Which operators carry a lower bound: 5 electrons in 6 orbitals of the radical cation of diacetylene

C₄H₂⁺, the radical cation of diacetylene (SMILES C#CC#C, with its heavy atoms numbered from the left). It lies along z. Bond lengths in Å: C1–C2, C3–C4 1.23; C2–C3 1.33. We keep 5 electrons in 6 delocalized ROHF/6-31G orbitals of the doublet, named by their main parts, and freeze the other 20. Filled in the mean field: 1 = πx(C1–C2) + πx(C3–C4), 2 = πx(C1–C2) − πx(C3–C4). Half filled: 3 = py(C1) + py(C2) − py(C3) − py(C4). Empty: 4 = πx*(C1–C2) − πx*(C3–C4), 5 = πy*(C3–C4), 6 = πx*(C1–C2) + πx*(C3–C4).

Let a_p and b_p remove an up and a down electron from orbital p, and E_pq = a_p†a_q + b_p†b_q. Then H = Σ h_pq E_pq + ½ Σ (pq|rs) (E_pq E_rs − δ_qr E_ps) is defined by these rounded integrals, with h_pq = h_qp and (pq|rs) = (qp|rs) = (rs|pq). Any others are set to zero. That can drop small repulsion integrals, apart from their mean field, which we add to h. With that and the rounding, this H is only a model of the active space. Energies are in millihartree.
h11 = −1995, h22 = −1830, h33 = −1903, h44 = −1626, h55 = −1573, h66 = −1496, h14 = 114, h26 = 95, h35 = 73
(11|11) = 372, (11|22) = 339, (11|33) = 322, (11|44) = 347, (11|55) = 342, (11|66) = 387, (22|22) = 341, (22|33) = 319, (22|44) = 342, (22|55) = 328, (22|66) = 353, (33|33) = 341, (33|44) = 322, (33|55) = 348, (33|66) = 336, (44|44) = 357, (44|55) = 340, (44|66) = 367, (55|55) = 504, (55|66) = 364, (66|66) = 417
(12|12) = 128, (13|13) = 9, (14|14) = 81, (15|15) = 8, (16|16) = 68, (23|23) = 11, (24|24) = 89, (25|25) = 8, (26|26) = 77, (34|34) = 8, (35|35) = 88, (36|36) = 7, (45|45) = 10, (46|46) = 134, (56|56) = 11
(11|14) = −50, (11|26) = −52, (11|35) = −33, (22|14) = 3, (22|26) = −4, (22|35) = −5, (33|14) = −3, (33|26) = −9, (33|35) = −5, (44|14) = −4, (44|26) = −4, (44|35) = −5, (55|12) = −110, (55|14) = −20, (55|16) = 11, (55|24) = −64, (55|26) = −22, (55|35) = 41, (55|46) = −116, (66|14) = −53, (66|26) = −56, (66|35) = −36
(12|16) = −21, (12|24) = 64, (12|35) = −47, (12|46) = 126, (13|15) = −2, (13|25) = −3, (13|34) = 3, (13|45) = 6, (13|56) = −5, (14|26) = 76, (14|35) = 45, (15|23) = −2, (15|25) = −6, (15|34) = 4, (15|36) = −5, (15|56) = 2, (16|24) = 50, (16|35) = −25, (16|46) = −21, (23|45) = −7, (23|56) = 7, (24|35) = −55, (24|46) = 66, (25|34) = −6, (25|36) = 5, (25|45) = −3, (26|35) = 44, (34|45) = 2, (34|56) = −2, (35|46) = −48, (36|45) = −2, (36|56) = −2, (45|56) = −9

E₀ is the lowest energy of this finite-basis H for 5 electrons with total spin 1/2. ⟨H⟩ is linear in the moments γ_pq = ⟨E_pq⟩ and Γ(pq|rs) = ⟨E_pq E_rs⟩ − δ_qr γ_ps, the spin-free one- and two-electron reduced density matrices (RDMs). As H is real, we can take the state to be real, with γ_pq = γ_qp and Γ(pq|rs) = Γ(rs|pq) = Γ(qp|sr). Minimizing ⟨H⟩ over all values of the moments that meet a chosen set of necessary conditions is a semidefinite program, and gives a lower bound (the variational 2-RDM method, or bootstrap).

Our operators are the excitations E_pq, the triplet excitations M_pq = √6 b_p†a_q, the singlet pairs S_pq = b_q a_p + b_p a_q, the triplet pairs T_pq = √6 a_q a_p, the hole pairs S† and T†, and c_p = √2 a_p and c†. The square roots only clear fractions. Averaging a state over all directions of its spin leaves γ and Γ unchanged, so we always do so, for trial states too. Then γ and Γ determine the averages of our operators' products. Normal ordering gives
⟨M_pq†M_rs⟩ = 3δ_pr γ_qs − Γ(qp|rs) − 2Γ(qs|rp)
⟨S_pq†S_rs⟩ = Γ(pr|qs) + Γ(ps|qr)
⟨T_pq†T_rs⟩ = Γ(pr|qs) − Γ(ps|qr)
For holes, add 2δ_pq w_rs + 2δ_rs w_pq − δ_ps w_rq − δ_rq w_ps to each Γ(pq|rs), where w = δ − γ.

The N-representability conditions that we impose are:
- Sum rules, two for the number of electrons and one for the total spin: R = Σ γ_pp − 5, R_pq = Σ_r Γ(pq|rr) − 4γ_pq and V = Σ Γ(pq|qp) + 4 are zero.
- Box bounds: 0 ≤ γ_pp ≤ 2, 0 ≤ Γ(pp|qq) ≤ 4, and any other γ is within ±1 and Γ within ±2.
- ⟨A†A⟩ ≥ 0 for each single operator A above.
- The square O†O has ⟨O†O⟩ ≥ 0 for every real combination O of the operators in a chosen basis, so that their moment matrix ⟨A†B⟩ is positive semidefinite. It has a block for each type of operator, and the constant 1 counts as type E. Complete blocks give the P (S, T), Q (S†, T†) and G (E, M) conditions.

This H is small enough to diagonalize, so we do that first. To make a trial state, we take the main kets of the exact lowest state, and optimize and round their amplitudes. This trial state, which we don't normalize, gives an upper bound. In its kets, pq creates the singlet pair a_p†b_q† + a_q†b_p†, pp creates a_p†b_p†, and a lone p creates a_p†.
ψ = 100|11 22 3⟩ − 17|11 44 3⟩ − 8|22 44 3⟩ + 7|12 46 3⟩ − 7|22 66 3⟩ − 6|11 66 3⟩ + 5|11 24 5⟩ − 4|14 22 5⟩ − 3|11 26 5⟩ − 3|14 26 3⟩ + 3|44 66 3⟩ + 2|16 22 5⟩
Its energy is U ≈ −6543.117, and its correlation energy, counted from its first ket, is 65. The orbitals hold 1.94, 1.90, 0.99, 0.10, 0.01 and 0.05 electrons, each rounded separately. By the gap we mean U minus the lower bound, and by a gain or loss a rise or fall of the lower bound. We also use E₀ to judge our progress and decide when to stop.

We start with all 157 operators in the basis. The bound is then −6555.97, and the gap is 12.85. Adding the T1 and T2 conditions as well, ⟨O†O + OO†⟩ ≥ 0 for every cubic O, would leave 4.89. The question is which of our operators the bound needs, if we let the gap grow to a limit of about 33.3. Choices are made before rounding, and ties or very near ties are broken arbitrarily. Gains, losses and computed bounds follow from the rounded gaps, so a very small gain or loss shows as zero. Moments, matrix entries, weights and other diagnostics are each rounded from unrounded values, so they can disagree in the last digits, or show as zero when small. Numbers are computed in floating point unless they are called proved. Proved bounds are rounded outwards, and the windows between them come from the printed numbers, as do percentages. By the minimizer we mean the optimal moments, taken near their analytic centre if they aren't unique.

Leaving aside the smallest blocks:
block | operators | gap without it | gap with no other block
E | 37 | 217.6 | 90.9
M | 36 | 20.48 | 1987
S | 21 | 25.38 | 4705
S† | 21 | 21.34 | 5208
T | 15 | 18.98 | 10317
T† | 15 | 12.85 | 10129

The dual solution is a certificate: it writes ⟨H⟩ as the bound plus nonnegative terms, such as weighted squares. A term's slack is its value in ψ, so the slacks add up to the gap and show where the bound, or ψ, falls short. In a tight certificate, an operator's square can therefore have a large weight only if the operator nearly annihilates ψ. A certificate's split into squares isn't unique, so squares that we quote in different places can come from different splits.

These are some of the certificate's main squares:
weight | operator | slack
142 | E35 − 0.51 E24 + 0.46 E26 + 0.43 E14 + … | 2.2
80 | S46 + 0.34 S24 + 0.21 S12 + 0.13 S14 + … | 0.5
68 | E12 + 0.75 E24 + 0.71 E46 − 0.5 E55 + … | 1.0
44 | M16 + 0.22 M24 − 0.2 M46 + 0.19 M14 + … | 0.3
24 | S44 + 0.95 S66 + 0.27 S22 + 0.18 S11 + … | 0.4
Since E35 takes an electron from the nearly empty πy*(C3–C4), it nearly annihilates ψ, and its square averages to only 0.010 there.
To see why S46 and S12 go together, note that S46|12 46 3⟩ = −2 S12|11 22 3⟩ and S46|14 26 3⟩ = S12|11 22 3⟩. In ψ, |12 46 3⟩, |14 26 3⟩ and |11 22 3⟩ have amplitudes 7, −3 and 100, so they cancel in S46 + 0.17 S12. Its square averages to 0.00029 in ψ, against 0.055 for S46 alone.
Since E24 puts an electron into the nearly full orbital 2, it nearly annihilates ψ, and its square averages to only 0.067 there.

Losses from leaving out sum rules instead: the R_pp → 0.02; the other R_pq → 0.00; the spin rules → 0.14; all but R → 0.31.

We first remove the whole of blocks T†, c and c†, which leaves a gap of 12.85. We then try removing each operator in turn, and drop E15, E23, E32, E33, E43, E45, E51, E52, E54, E56, E63, E65, M13, M15, M23, M25, M31, M32, M34, M36, M43, M45, M51, M52, M54, M56, M63, M65, S15†, S25†, S36†, S56† and T46, which add little. That leaves a gap of 13.00. From here we remove one operator at a time. Removing an operator is like adding an infinite ε to its diagonal entry in the moment matrix. As ε grows, the bound falls at the rate Z, the operator's diagonal entry in the certificate's Gram matrix. But Z shrinks as other operators take over, at first over the range r = −Z/(dZ/dε). So Zr is a rough guide to the loss. It is usually too low, and far too low if the others can't take over fully. One extra solve gives Z and r for every operator, from the interior-point solver's Hessian on the central path at a barrier weight of gap/200. The first time, we try every removal by solving again. After that we try the four with the least Zr, five at random, and those that lost least when last tried. We take the one that loses least, and the tables show it with a random sample of the others that we tried.

Next we remove these, with the gap after each: M12 → 13.03; S45† → 13.07; S16† → 13.16; S34† → 13.27; M53 → 13.35.

With 92 operators left, the gap is 13.35. We try 10 removals, and show 8.
operator | Z | r | Zr | loss
E36 | 3.6 | 0.040 | 0.14 | 0.12
E41 | 5.7 | 1.8 | 10 | 18.3
M21 | 0.79 | 1.1 | 0.87 | 1.15
M42 | 0.83 | 1.5 | 1.2 | 1.61
S35 | 6.4 | 0.040 | 0.26 | 46.8
S55† | 0.047 | 2.6 | 0.12 | 0.11
T12 | 0.036 | 3.8 | 0.14 | 0.14
T35 | 32 | 0.0061 | 0.20 | 8.30
We remove S55†, which puts a singlet pair into πy*(C3–C4).

Next we remove these, with the gap after each: E36 → 13.57; T12 → 13.72.

With 89 operators left, the gap is 13.72. We try 10 removals, and show 7.
operator | Z | r | Zr | loss
E31 | 0.43 | 0.69 | 0.30 | 4.25
E34 | 8.0 | 0.070 | 0.56 | 0.63
E44 | 2.7 | 0.075 | 0.20 | 0.30
M33 | 0.070 | 1.5 | 0.11 | 0.26
S12 | 5.5 | 0.84 | 4.6 | 29.2
S26† | 0.46 | 0.33 | 0.15 | 0.27
T26 | 24 | 0.11 | 2.6 | 10.30
We remove M33.

With 88 operators left, the gap is 13.98. We try 11 removals, and show 7.
operator | Z | r | Zr | loss
E22 | 0.61 | 0.24 | 0.15 | 0.36
E44 | 2.8 | 0.074 | 0.21 | 0.28
M66 | 8.3 | 0.071 | 0.59 | 0.45
S23† | 5.3 | 0.033 | 0.17 | 1.43
S26† | 0.45 | 0.32 | 0.14 | 0.24
S44† | 0.92 | 2.1 | 1.9 | 3.10
T36 | 5.6 | 0.13 | 0.73 | 1.06
We remove S26†.

With 87 operators left, the gap is 14.22. We try 12 removals, and show 6.
operator | Z | r | Zr | loss
E44 | 3.1 | 0.076 | 0.24 | 0.32
M46 | 13 | 0.050 | 0.65 | 0.63
S13 | 1.1 | 2.5 | 2.8 | 4.63
S25 | 27 | 0.12 | 3.2 | 4.05
S13† | 1.5 | 0.071 | 0.11 | 1.46
T16 | 25 | 0.10 | 2.5 | 2.85
We remove E44. That makes E24 matter more: its loss rises from 40.4 to 59.3.

Next we remove E22, which leaves a gap of 14.86.

With 85 operators left, the gap is 14.86. We try 10 removals, and show 8.
operator | Z | r | Zr | loss
M24 | 1.3 | 0.13 | 0.17 | 0.39
M55 | 2.4 | 0.072 | 0.17 | 0.25
S13† | 1.6 | 0.070 | 0.11 | 1.68
S23† | 6.1 | 0.030 | 0.18 | 1.68
S24† | 0.78 | 0.47 | 0.37 | 0.69
S46† | 0.65 | 0.90 | 0.59 | 1.02
T13 | 0.11 | 3.1 | 0.34 | 0.40
T16 | 25 | 0.10 | 2.5 | 3.14
We remove M55, which flips the spin in πy*(C3–C4).
The new minimizer has Γ(14|41) = −0.024 (−0.053 in ψ; coefficient 81 in ⟨H⟩, counting every term with this moment) and Γ(55|55) = 0.019 (0.000 in ψ). For A = M55, B = M44, C = M11 and D = M66,
⟨A†A⟩ = 3γ55 − 3Γ(55|55) = 0.052
⟨A†B⟩ = −Γ(44|55) − 2Γ(45|54) = −0.049, ⟨B†B⟩ = 3γ44 − 3Γ(44|44) = 0.083
⟨A†C⟩ = −Γ(11|55) − 2Γ(15|51) = −0.033, ⟨B†C⟩ = −Γ(11|44) − 2Γ(14|41) = −0.041, ⟨C†C⟩ = 3γ11 − 3Γ(11|11) = 0.04
⟨A†D⟩ = −Γ(55|66) − 2Γ(56|65) = −0.031, ⟨B†D⟩ = −Γ(44|66) − 2Γ(46|64) = −0.048, ⟨C†D⟩ = −Γ(11|66) − 2Γ(16|61) = 0.017, ⟨D†D⟩ = 3γ66 − 3Γ(66|66) = 0.07
So O = A + 0.9B + 0.8C + 0.6D has ⟨O†O⟩ = −0.10, against 0.092 in ψ.

Next we remove these, with the gap after each: M24 → 15.48; M62 → 15.77; T13 → 16.26; S24† → 16.87; S35† → 17.46; E13 → 18.09.

With 78 operators left, the gap is 18.09. We try 10 removals, and show 5.
operator | Z | r | Zr | loss
E25 | 4.0 | 0.053 | 0.21 | 3.92
M44 | 10 | 0.26 | 2.6 | 2.74
S13† | 2.6 | 0.051 | 0.13 | 1.22
S46† | 0.59 | 0.86 | 0.51 | 0.71
S66† | 0.29 | 2.1 | 0.61 | 0.93
We remove S46†.
The new minimizer has Γ(11|22) = 2.95 (3.73 in ψ). For A = S12† and B = S46†,
⟨A†A⟩ = 2 − γ11 − γ22 + Γ(11|22) + Γ(12|21) = 0.011
⟨A†B⟩ = Γ(14|26) + Γ(16|24) = −0.28, ⟨B†B⟩ = 2 − γ44 − γ66 + Γ(44|66) + Γ(46|64) = 1.90
So O = A + 0.1B has ⟨O†O⟩ = −0.026, against 0.0094 in ψ.

With 77 operators left, the gap is 18.80. We try 14 removals, and show 6.
operator | Z | r | Zr | loss
M41 | 0.20 | 2.8 | 0.56 | 0.78
S36 | 11 | 0.064 | 0.70 | 1.17
S13† | 2.1 | 0.062 | 0.13 | 1.25
S66† | 0.25 | 2.1 | 0.53 | 0.79
T25 | 23 | 0.33 | 7.6 | 5.55
T35 | 31 | 0.0074 | 0.23 | 16.1
We remove M41.
The new minimizer has γ22 = 1.51 (1.90 in ψ) and γ26 = 0.04 (0.00 in ψ; coefficient 190 in ⟨H⟩). For A = M26, B = M14, C = M22 and D = M41,
⟨A†A⟩ = 3γ66 − 2Γ(22|66) − Γ(26|62) = 0.082
⟨A†B⟩ = −2Γ(12|64) − Γ(14|62) = 0.032, ⟨B†B⟩ = 3γ44 − 2Γ(11|44) − Γ(14|41) = 0.157
⟨A†C⟩ = 3γ26 − 3Γ(22|26) = 0.228, ⟨B†C⟩ = −2Γ(12|24) − Γ(14|22) = 0.259, ⟨C†C⟩ = 3γ22 − 3Γ(22|22) = 1.062
⟨A†D⟩ = −Γ(14|26) − 2Γ(16|24) = 0.333, ⟨B†D⟩ = −3Γ(14|14) = 0.54, ⟨C†D⟩ = −2Γ(12|24) − Γ(14|22) = 0.26, ⟨D†D⟩ = 3γ11 − 2Γ(11|44) − Γ(14|41) = 5.58
So O = A + 0.7B − 0.4C − 0.1D has ⟨O†O⟩ = −0.019, against 0.091 in ψ.

With 76 operators left, the gap is 19.58. We try 12 removals, and show 7.
operator | Z | r | Zr | loss
E25 | 3.9 | 0.056 | 0.22 | 3.94
M22 | 1.3 | 1.4 | 1.8 | 2.49
M42 | 0.35 | 1.9 | 0.67 | 0.74
M46 | 23 | 0.13 | 3.0 | 3.44
S36 | 11 | 0.062 | 0.68 | 1.17
S23† | 6.6 | 0.032 | 0.21 | 1.02
S66† | 0.25 | 2.1 | 0.53 | 0.79
We remove M42.
The new minimizer has Γ(12|16) = 0.07 (0.00 in ψ; coefficient −42 in ⟨H⟩) and Γ(16|16) = −0.20 (−0.14 in ψ; coefficient 68 in ⟨H⟩). For A = M16, B = M21, C = M42 and D = M61,
⟨A†A⟩ = 3γ66 − 2Γ(11|66) − Γ(16|61) = 0.115
⟨A†B⟩ = −3Γ(12|16) = −0.21, ⟨B†B⟩ = 3γ11 − 2Γ(11|22) − Γ(12|21) = 1.39
⟨A†C⟩ = −2Γ(14|26) − Γ(16|24) = 0.54, ⟨B†C⟩ = −3Γ(12|42) = −0.08, ⟨C†C⟩ = 3γ22 − 2Γ(22|44) − Γ(24|42) = 4.43
⟨A†D⟩ = −3Γ(16|16) = 0.59, ⟨B†D⟩ = −2Γ(11|26) − Γ(12|61) = −0.11, ⟨C†D⟩ = −2Γ(12|46) − Γ(16|42) = 0.10, ⟨D†D⟩ = 3γ11 − 2Γ(11|66) − Γ(16|61) = 5.69
So O = A + 0.1B − 0.1C − 0.1D has ⟨O†O⟩ = −0.032, against 0.0092 in ψ.

With 75 operators left, the gap is 20.32. We try 10 removals, and show 7.
operator | Z | r | Zr | loss
E25 | 4.1 | 0.053 | 0.22 | 3.94
M66 | 17 | 0.15 | 2.6 | 3.41
S56 | 41 | 0.21 | 8.6 | 15.9
S23† | 6.8 | 0.032 | 0.22 | 1.05
S66† | 0.23 | 2.0 | 0.46 | 0.68
T14 | 5.6 | 0.18 | 1.0 | 9.53
T24 | 12 | 0.23 | 2.8 | 3.11
We remove S66†.
The new minimizer has Γ(22|22) = 1.16 (1.87 in ψ) and Γ(12|12) = −0.04 (0.03 in ψ; coefficient 128 in ⟨H⟩). For A = S11†, B = S22†, C = S44† and D = S66†,
⟨A†A⟩ = 4 − 4γ11 + 2Γ(11|11) = 0.108
⟨A†B⟩ = 2Γ(12|12) = −0.075, ⟨B†B⟩ = 4 − 4γ22 + 2Γ(22|22) = 0.27
⟨A†C⟩ = 2Γ(14|14) = −0.298, ⟨B†C⟩ = 2Γ(24|24) = −0.50, ⟨C†C⟩ = 4 − 4γ44 + 2Γ(44|44) = 3.73
⟨A†D⟩ = 2Γ(16|16) = −0.42, ⟨B†D⟩ = 2Γ(26|26) = −0.10, ⟨C†D⟩ = 2Γ(46|46) = 0.05, ⟨D†D⟩ = 4 − 4γ66 + 2Γ(66|66) = 3.86
So O = A + 0.5B + 0.15C + 0.1D has ⟨O†O⟩ = −0.034, against 0.0014 in ψ.

With 74 operators left, the gap is 21.00. We try 11 removals, and show 8.
operator | Z | r | Zr | loss
E25 | 4.0 | 0.054 | 0.22 | 3.94
E62 | 5.0 | 1.5 | 7.5 | 13.4
M64 | 5.0 | 0.30 | 1.5 | 2.72
M66 | 19 | 0.16 | 3.0 | 3.73
S36 | 12 | 0.061 | 0.73 | 1.35
S11† | 8.9 | 0.27 | 2.4 | 14.4
S13† | 2.2 | 0.066 | 0.15 | 1.02
S23† | 6.8 | 0.033 | 0.22 | 1.02
We remove S13†.
The new minimizer has Γ(13|32) = −0.90 (0.00 in ψ; coefficient 0 in ⟨H⟩) and γ33 = 1.39 (0.99 in ψ). For A = S13† and B = S23†,
⟨A†A⟩ = 2 − γ11 − γ33 + Γ(11|33) + Γ(13|31) = 0.06
⟨A†B⟩ = −γ12 + Γ(12|33) + Γ(13|32) = −0.87, ⟨B†B⟩ = 2 − γ22 − γ33 + Γ(22|33) + Γ(23|32) = 0
So O = A + B has ⟨O†O⟩ = −1.7, against 0.07 in ψ.

Next we remove these, with the gap after each: S23† → 22.02; M35 → 22.30; M21 → 22.95; M61 → 23.45; M16 → 23.62; T23 → 24.38.

With 67 operators left, the gap is 24.38. We try 10 removals, and show 8.
operator | Z | r | Zr | loss
E25 | 3.2 | 0.081 | 0.26 | 3.82
E34 | 10 | 0.10 | 1.0 | 1.45
E46 | 68 | 0.12 | 8.2 | 12.9
M14 | 4.2 | 0.21 | 0.88 | 1.80
S24 | 18 | 0.14 | 2.5 | 15.8
S12† | 8.4 | 0.054 | 0.45 | 1.68
S14† | 8.6 | 0.12 | 1.0 | 2.43
T36 | 6.5 | 0.15 | 1.0 | 1.39
We remove T36.
The new minimizer has Γ(23|56) = −0.04 (−0.01 in ψ; coefficient 14 in ⟨H⟩) and Γ(26|53) = 0.039 (0.013 in ψ; coefficient 88 in ⟨H⟩). For A = T25, B = T36 and C = T34,
⟨A†A⟩ = Γ(22|55) − Γ(25|52) = 0.03
⟨A†B⟩ = Γ(23|56) − Γ(26|53) = −0.081, ⟨B†B⟩ = Γ(33|66) − Γ(36|63) = 0.07
⟨A†C⟩ = Γ(23|54) − Γ(24|53) = 0.08, ⟨B†C⟩ = Γ(33|46) − Γ(34|63) = 0.06, ⟨C†C⟩ = Γ(33|44) − Γ(34|43) = 0.24
So O = A + 0.8B − 0.4C has ⟨O†O⟩ = −0.12, against 0.036 in ψ.

Next we remove these, with the gap after each: S12† → 27.02; M14 → 28.55; E34 → 30.3.

With 63 operators left, the gap is 30.3. We try 12 removals, and show 8.
operator | Z | r | Zr | loss
E25 | 4.2 | 0.10 | 0.42 | 3.7
E31 | 0.57 | 0.65 | 0.37 | 3.7
M26 | 12 | 0.14 | 1.7 | 1.7
S66 | 48 | 0.17 | 8.2 | 58.5
S14† | 6.1 | 0.10 | 0.61 | 1.1
T14 | 4.6 | 0.16 | 0.74 | 9.0
T24 | 12 | 0.16 | 1.9 | 5.8
T35 | 31 | 0.010 | 0.31 | 19.9
We remove S14†. That makes the constant matter more: its loss rises from 60.1 to 112.1.
The new minimizer has γ33 = 1.42 (0.99 in ψ), γ11 = 1.90, γ44 = 0.11, Γ(11|44) = 0.09, Γ(13|43) = −0.13, Γ(14|41) = −0.02 and Γ(33|33) = 0.85. For O = S33† + 0.9 S14†,
⟨O†O⟩ = [4 − 4γ33 + 2Γ(33|33)] + 0.81[2 − γ11 − γ44 + Γ(11|44) + Γ(14|41)] + 3.6Γ(13|43) = 0.02 + 0.05 − 0.47 = −0.40, against 0.078 in ψ.

Next we remove M26, which leaves a gap of 33.1.

Every removal that we try now would take the gap past our limit, so we stop. A check of all the removals shows that the cheapest, of M22, would raise it to 34.0. We end with these 61 operators, for which the bound is −6576.2 and the gap is 33.1:
Complete blocks: S
Block E: all but E13, E15, E22, E23, E32, E33, E34, E36, E43, E44, E45, E51, E52, E54, E56, E63 and E65
Block M: M11, M22, M44, M46, M64, M66
Block S†: S11†, S22†, S33†, S44†
Block T: all but T12, T13, T23, T36 and T46

Losses don't add. Two operators that can stand in for each other lose more together than the sum, and two that need each other lose less. We try a random 40 of the 1063 pairs that share an orbital or a block. These are the three that lose most relative to the sum, the two that lose least, and three more at random:
A | B | without A | without B | without both
E16 | S16 | 59.0 | 48.6 | 164.0
E16 | S46 | 59.0 | 89.9 | 201.1
E26 | S23 | 100.0 | 58.5 | 158.6
E41 | E62 | 28.1 | 19.2 | 67.5
E64 | T34 | 60.0 | 10.1 | 73.5
S11 | S24 | 32.7 | 115.6 | 147.5
S22 | S24 | 45.3 | 115.6 | 139.8
S23 | S56 | 58.5 | 53.5 | 90.5

The sum-of-squares certificate for the conditions that we chose, rounded to rational numbers and verified in exact arithmetic, proves E₀ ≥ −6576.2. These are some of its main squares:
weight | operator | slack
161 | S46 + 0.21 S12 + 0.06 S44 − 0.05 S16 + … | 0.5
158 | E35 − 0.39 E24 + 0.29 E14 + 0.24 E55 + … | 5.7
135 | E16 − 0.17 E21 − 0.16 E12 − 0.14 E46 + … | 0.8
94 | E12 + 0.75 E46 + 0.51 E64 + 0.44 E24 + … | 0.9
77 | E26 + E14 − 0.35 E11 + 0.66 + … | 1.9
53 | S66 + 0.58 S44 + 0.18 S22 + 0.17 S11 + … | 0.9
Note that S66|22 66 3⟩ = S11|11 22 3⟩. These kets have amplitudes −7 and 100 in ψ, so they cancel in S66 + 0.07 S11. Its square averages to 0.015 in ψ, against 0.035 for S66 alone.

With the trial state, we have proved −6576.2 ≤ E₀ ≤ −6543.1, a window of 33.1, or 51% of ψ's correlation energy. Our earlier diagonalization gave E₀ ≈ −6544.9, so the lower bound is off by 31.3 and the upper by 1.8.